Quantum free energy of a fourfold warped Mexican hat at T = 1/2

With ħ and Boltzmann's constant 1, H = (p_x² + p_y²)/2 + V on the whole plane, and V = −3x² − 3y² + (x² + y²)² + (1/2)x²y². Bound F = −T ln Z, where Z = tr e^(−H/T).

Bounds are rounded outwards (lower ones down, upper ones up), and the gaps between them come from the printed numbers, unless stated otherwise.

Expanded, V = x⁴ + (5/2)x²y² + y⁴ − 3x² − 3y².

Take a Gaussian state centred at 0 with covariances [4/9, 0; 0, 4/9] in position and [3/4, 0; 0, 3/4] in momentum. By Wick, ⟨x⁴⟩ = 16/27, ⟨x²y²⟩ = 16/81, ⟨y⁴⟩ = 16/27, ⟨x²⟩ = 4/9 and ⟨y²⟩ = 4/9, so ⟨H⟩ = 3/4 + 16/27 + 40/81 + 16/27 − 4/3 − 4/3 = −77/324. The covariances' product has eigenvalues (n + ½)² = 1/3, 1/3, and those Bose occupations give the entropy S = Σ[(n + 1)ln(n + 1) − n ln n] ≈ 0.55648. Any state has ⟨H⟩ − TS ≥ F (Gibbs–Bogoliubov), so F ≤ −0.5158.

Oscillator states |n,m⟩ of frequencies 4/3 and 4/3 have ⟨H⟩ = (27/32)n² + (45/32)nm + (27/32)m² − (7/192)n − (7/192)m − 149/384, whose lowest values are −0.388, 0.419, 0.419, 2.633, 2.914, 2.914. By Peierls's inequality their Boltzmann factors sum to at most Z, so all those with n, m ≤ 17 together give F ≤ −0.5573.

From below, V = (1/3)x² + (1/3)y² − 25/9 + P with P = (x² + y² − 5/3)² + (1/2)(xy)² ≥ 0. Dropping P lowers every level, and leaves a harmonic well with floor −25/9 and ω² = 2/3, 2/3. The floor plus Σ T ln(2 sinh(ω/2T)), about −2.77778 + 0.29958 + 0.29958, gives F ≥ −2.1787.

Golden–Thompson, tr e^(A+B) ≤ tr e^A e^B, puts F above its classical value: Z ≤ (T/2π) ∫e^(−V/T). The first factor is 0.079577, and interval arithmetic puts the integral at most 270.73, so F ≥ −1.5351.

Jensen's inequality for paths about their centroid (Feynman–Hibbs) smears V with variance 1/(12T) = 1/6 into x⁴ + (5/2)x²y² + y⁴ − (19/12)x² − (19/12)y² − 55/72. The same formula then bounds Z from below, with an integral of at least 53.981, so F ≤ −0.7288.

Another split, picked for its gap in a larger basis, is V = 4x² + 4y² − 49/4 + P with P = (x² + y² − 7/2)² + (1/2)(xy)². Now keep P, and let Π project on the harmonic well's states of few quanta. The levels of ΠHΠ bound F from above. Replacing P by the smaller PΠ(ΠPΠ)⁻¹ΠP (Bazley–Fox) bounds it from below, and changes only finitely many harmonic levels, so the rest sum exactly. Gaps are relative to the estimated mean energy above V's minimum, Δ ≈ 1.80.
quanta | states | F ≥ | F ≤ | gap/Δ | time
1 | 3 | −4.499 | 0.473 | 276% | <0.01 s
2 | 6 | −2.356 | −0.509 | 103% | <0.01 s
4 | 15 | −0.923 | −0.859 | 3.6% | <0.01 s
6 | 28 | −0.8997 | −0.8904 | 0.52% | <0.01 s
8 | 45 | −0.8974 | −0.8961 | 0.072% | 0.01 s
12 | 91 | −0.897094 | −0.897072 | 0.0012% | 0.03 s
16 | 153 | −0.8970896 | −0.8970888 | 4.4×10⁻⁵% | 0.07 s
With 15 states the first levels lie in [−0.722, −0.714], [0.01, 0.22], [0.01, 0.22], [1.28, 1.37], [1.52, 1.59], [2.43, 2.59]. With the first split, 45 states would leave an unrounded gap of 8.4% of Δ. That split's harmonic bound beats the first row's lower bound.

These are the bounds on F over a range of temperatures, with each simple method's parameters chosen anew.
T | harmonic: F ≥ | classical: F ≥ | 153 states | Gaussian: F ≤ | Peierls: F ≤ | Hibbs: F ≤
1 | −2.959 | −1.957 | [−1.522, −1.521] | −1.001 | −1.142 | −1.471
1/2 | −2.179 | −1.536 | [−0.898, −0.897] | −0.515 | −0.557 | −0.728
1/4 | −1.964 | −1.582 | [−0.739, −0.738] | −0.431 | −0.431 | −0.372
1/8 | −1.930 | −1.745 | [−0.721, −0.720] | −0.426 | −0.426 | 0.512